Proving Temple's hypothesis for ¹Σ⁺, ³Σ⁺ and ³Π in two electrons on charges 3/2 and 1/2 at R = 4 bohr

Two electrons move in the continuum around fixed point charges: X(1) and X(2) are a distance R apart, where R = 4. In atomic units Ĥ = h₁ + h₂ + 1/r₁₂, with h = −∇²/2 − (3/2)/r_X(1) − (1/2)/r_X(2). Energies omit the Coulomb energy among the centres, (3/4)/4 = 0.1875. The point group is C∞v, of whose rotations about the z axis only multiples of 45° are used to sort the states. In each of the sectors ¹Σ⁺ (totally symmetric), ³Σ⁺ and ³Π (transforming like x), the levels are E₀ ≤ E₁ ≤ …, with each multiplet counted once. How much repulsion must a bound on E₁ keep for Temple's inequality to bound E₀?

Bounds are rounded outwards (lower ones and ρ down, upper ones up). Gaps and widths come from the printed numbers, and the gaps are rounded up.

For a normalized ψ of K symmetrized correlated Gaussians, λ = ⟨Ĥ⟩ is an upper bound and r = (Ĥ − λ)ψ is the residual. If λ < ρ ≤ E₁, then (Ĥ − E₀)(Ĥ − ρ) ≥ 0, which gives Temple's E₀ ≥ λ − ‖r‖²/(ρ − λ). Even with half its kinetic energy, h is certified to stay above −2.5. So with T the electrons' kinetic energy and any s > 0, Ĥ + c ≥ (T + s)/2 for c = 5 + s/2. Dividing the product by Ĥ + c discounts the residual's short wavelengths, and gives the weighted bound E₀ ≥ λ − μ(ρ + c)/(ρ − λ) for a certified μ ≥ 2⟨r|(T + s)⁻¹|r⟩. Both norms are rounded up far enough to cover the rounding of λ.

The states of h below −0.099 are counted by the eigenvalues above 1 of its Birman–Schwinger kernel. Expanding that in 1300 Sturmians, with a bound on the rest, shows that eigenvalue number 31 is at most 0.951, so there are only 30: 10×σ + 6×π + 3×δ + φ. Gaussian orbitals |i⟩ approximate those, and 6×σ + 3×π + δ more, marked °, allow for correlation. Bounds on their residuals prove h ≥ Σ eᵢ|i⟩⟨i| − 0.099(1 − P), where P projects on all 44. These are the main ones used below, with their radius about the centre of charge, their mean inverse distance from each kind of centre (which shows where they sit) and their e:

orbital | √⟨r²⟩ | ⟨1/r_X(1)⟩ | ⟨1/r_X(2)⟩ | e
1σ | 1.51 | 1.50 | 0.25 | −1.2509
2σ | 3.18 | 0.35 | 0.56 | −0.5007
1π | 3.48 | 0.39 | 0.23 | −0.3923
3σ | 4.40 | 0.39 | 0.17 | −0.3634
4σ | 4.7 | 0.29 | 0.37 | −0.2711
2π | 5.7 | 0.21 | 0.23 | −0.2246
5σ | 7.0 | 0.18 | 0.22 | −0.2176
3π | 7.8 | 0.19 | 0.14 | −0.1887
6σ | 8.9 | 0.18 | 0.11 | −0.1764
7σ | 9.9 | 0.15 | 0.17 | −0.1428
8σ | 9.0 | 0.14 | 0.14 | −0.1318
4π | 9.2 | 0.13 | 0.14 | −0.1289
5π | 11 | 0.12 | 0.13 | −0.1255
6π | 14 | 0.11 | 0.09 | −0.1107
15σ° | 2.4 | 1.11 | 0.32 | 0.5336
16σ° | 2.2 | 2.38 | 0.25 | 0.9197

Without repulsion a configuration has its bare energy, the sum of its e. A state with an electron outside P is only known to lie above −1.2509 − 0.099 = −1.3499, a ceiling on every bound from these orbitals. Bazley's projection restores part of the repulsion: by Cauchy–Schwarz, 1/r₁₂ is at least the operator that is (Q r₁₂ Q)⁻¹ on a set Q of configurations and 0 elsewhere, so that replacement lowers every level. A bound is set either by an eigenvalue of the matrix inside Q or by something left outside. Q starts from the lowest two configurations. Each later step adds the lowest one outside if that holds the bound down, and otherwise the one that gains most at that step. The first few give a certificate: with their bare energies D on a diagonal and a rounded matrix M ≥ Q r₁₂ Q, completing squares in D + M⁻¹ − x leaves as many negative ones as there are eigenvalues below x. That is done with the exact M⁻¹ and shown rounded, without terms under 0.0005, and rounding M and x can leave it a little below the table's row for the same configurations. The conclusions use each table's last row, and not these short certificates. Each table also shows how far below λ the two bounds on E₀ fall with that ρ, rounded up.

¹Σ⁺ has 16·17/2 (σ⊗σ) + 9·10/2 (π⊗π) + 4·5/2 (δ⊗δ) + 1·2/2 (φ⊗φ) = 192 configurations. With K = 128 (12 s), λ = −1.7197914, ‖r‖² = 0.0263, s = 2, c = 6 and μ = 7.34×10⁻⁷.

added to Q | its bare energy | ρ set by | ρ | ρ − λ | Temple gap | weighted gap
nothing |  | 1σ 2σ | −1.752 | −0.0322086 | no bound | no bound
(1σ)² | −1.2509 − 1.2509 = −2.5018 | 1σ 2σ | −1.752 | −0.0322086 | no bound | no bound
1σ 2σ | −1.2509 − 0.5007 = −1.7516 | 1σ 3σ | −1.615 | 0.1047914 | 0.251 | 0.0000308
1σ 3σ | −1.2509 − 0.3634 = −1.6143 | 1σ 4σ | −1.522 | 0.1977914 | 0.133 | 0.0000167
1σ 4σ | −1.2509 − 0.2711 = −1.5220 | Q's matrix | −1.473 | 0.2467914 | 0.107 | 0.0000135
1σ 16σ° | −1.2509 + 0.9197 = −0.3312 | Q's matrix | −1.472 | 0.2477914 | 0.107 | 0.0000135
1σ 15σ° | −1.2509 + 0.5336 = −0.7173 | Q's matrix | −1.471 | 0.2487914 | 0.106 | 0.0000134
all 192 |  | Q's matrix | −1.462 | 0.2577914 | 0.103 | 0.0000130

In this order it takes two configurations to lift ρ above λ. For the first three, with x = −1.47:

rows of M | rows of M⁻¹, to four decimals | diagonal of D + M⁻¹ − x
1.461  −0.262  −0.347 | 0.7077  0.0461  0.0631 | −0.3241
−0.262  3.674  0.257 | 0.0461  0.2765  −0.0149 | −0.0051
−0.347  0.257  3.706 | 0.0631  −0.0149  0.2768 | 0.1325

The quadratic form is about −0.324(v₁ − 0.142v₂ − 0.195v₃)² + 0.145(v₃ − 0.041v₂)² + 0.0012v₂². Outside Q nothing is below 1σ 4σ at −1.5220, so E₁ ≥ −1.522.

³Σ⁺ has 16·15/2 (σ⊗σ) + 9·8/2 (π⊗π) + 4·3/2 (δ⊗δ) = 162 configurations. With K = 256 (40 s), λ = −1.4807338, ‖r‖² = 0.0193, s = 2, c = 6 and μ = 3.35×10⁻⁷.

added to Q | its bare energy | ρ set by | ρ | ρ − λ | Temple gap | weighted gap
nothing |  | 1σ 3σ | −1.615 | −0.1342662 | no bound | no bound
1σ 2σ | −1.2509 − 0.5007 = −1.7516 | 1σ 4σ | −1.522 | −0.0412662 | no bound | no bound
1σ 3σ | −1.2509 − 0.3634 = −1.6143 | Q's matrix | −1.489 | −0.0082662 | no bound | no bound
1σ 4σ | −1.2509 − 0.2711 = −1.5220 | 1σ 5σ | −1.469 | 0.0117338 | 1.65 | 0.0001294
1σ 5σ | −1.2509 − 0.2176 = −1.4685 | 1σ 6σ | −1.428 | 0.0527338 | 0.366 | 0.0000291
1σ 6σ | −1.2509 − 0.1764 = −1.4273 | 1σ 7σ | −1.394 | 0.0867338 | 0.223 | 0.0000178
1σ 7σ | −1.2509 − 0.1428 = −1.3937 | 1σ 8σ | −1.383 | 0.0977338 | 0.198 | 0.0000159
all 162 |  | Q's matrix | −1.360 | 0.1207338 | 0.160 | 0.0000129

In this order it takes three configurations to lift ρ above λ. For the first three, with x = −1.355:

rows of M | rows of M⁻¹, to four decimals | diagonal of D + M⁻¹ − x
3.81  −0.21  −0.77 | 0.2723  0.0170  0.0440 | −0.1243
−0.21  3.82  −0.18 | 0.0170  0.2633  0.0125 | 0.0040
−0.77  −0.18  4.83 | 0.0440  0.0125  0.2145 | 0.0475

The quadratic form is about −0.124(v₁ − 0.137v₂ − 0.354v₃)² + 0.0631(v₃ + 0.294v₂)² + 0.0009v₂². Outside Q nothing is below 1σ 5σ at −1.4685, so E₁ ≥ −1.4685.

³Π has 16·9 (σ⊗π) + 9·4 (π⊗δ) + 4·1 (δ⊗φ) = 184 configurations. With K = 256 (53 s), λ = −1.363049, ‖r‖² = 0.0255, s = 2, c = 6 and μ = 1.28×10⁻⁶. This ψ also reaches ³Φ, which Bazley's bound puts above −1.3499.

added to Q | its bare energy | ρ set by | ρ | ρ − λ | Temple gap | weighted gap
nothing |  | 1σ 2π | −1.476 | −0.112951 | no bound | no bound
1σ 1π | −1.2509 − 0.3923 = −1.6432 | 1σ 3π | −1.440 | −0.076951 | no bound | no bound
1σ 2π | −1.2509 − 0.2246 = −1.4755 | 1σ 4π | −1.380 | −0.016951 | no bound | no bound
1σ 3π | −1.2509 − 0.1887 = −1.4396 | 1σ 5π | −1.377 | −0.013951 | no bound | no bound
1σ 4π | −1.2509 − 0.1289 = −1.3798 | Q's matrix | −1.370 | −0.006951 | no bound | no bound
1σ 5π | −1.2509 − 0.1255 = −1.3764 | 1σ 6π | −1.362 | 0.001049 | 24.4 | 0.005660
1σ 6π | −1.2509 − 0.1107 = −1.3616 | ceiling | −1.350 | 0.013049 | 1.96 | 0.000457

In this order it takes five configurations to lift ρ above λ. For the first five, with x = −1.312:

rows of M | rows of M⁻¹, to four decimals | diagonal of D + M⁻¹ − x
3.45  −0.54  −0.90  −0.04  −0.19 | 0.3047  0.0291  0.0369  0.0025  0.0110 | −0.0265
−0.54  5.78  0.41  −0.70  −1.56 | 0.0291  0.1847  −0.0053  0.0129  0.0262 | 0.0212
−0.90  0.41  7.24  0.11  −0.47 | 0.0369  −0.0053  0.1435  −0.0024  0.0062 | 0.0159
−0.04  −0.70  0.11  8.99  0.56 | 0.0025  0.0129  −0.0024  0.1125  −0.0040 | 0.0447
−0.19  −1.56  −0.47  0.56  10.84 | 0.0110  0.0262  0.0062  −0.0040  0.0967 | 0.0323

The quadratic form is about 0.0447(v₄ + 0.056v₁ + 0.289v₂ − 0.054v₃ − 0.090v₅)² + 0.0319(v₅ + 0.352v₁ + 0.857v₂ + 0.188v₃)² − 0.0306(v₁ − 0.614v₂ − 1.141v₃)² + 0.0544(v₃ + 0.214v₂)² + 0.0031v₂². Outside Q nothing is below 1σ 6π at −1.3616, so E₁ ≥ −1.3616.

Below, E₀ is enclosed by λ and the smallest gap. Separate Ritz calculations bound E₁ from above. The width of E₀'s enclosure is given relative to the ionization energy (the ion's ground energy, from a separate trial function, less this level's upper bound: −1.251 + 1.719 = 0.468 for ¹Σ⁺, −1.251 + 1.480 = 0.229 for ³Σ⁺, −1.251 + 1.363 = 0.112 for ³Π).

sector | leading configurations of E₀ → E₁ (uncertified) | E₀ | width | E₁ | E₁ − E₀
¹Σ⁺ | (1σ)² (84%) → 1σ 2σ (73%) | [−1.7198044, −1.7197914] | 0.0028% | [−1.462, −1.457] | [0.257, 0.263]
³Σ⁺ | 1σ 2σ (88%) → 1σ 3σ (63%) | [−1.4807467, −1.4807338] | 0.0056% | [−1.36, −1.358] | [0.120, 0.123]
³Π | 1σ 1π (60%) → not identified | [−1.363506, −1.363049] | 0.41% | [−1.35, −1.307] | [0.013, 0.057]

The second Ritz value of ψ's Gaussians, −1.454 in ¹Σ⁺, is above E₁ and would be a false ρ. The lowest triplet is ³Σ⁺, as the same methods give ³Π ≥ −1.363506 and at least −1.3499 in every other sector.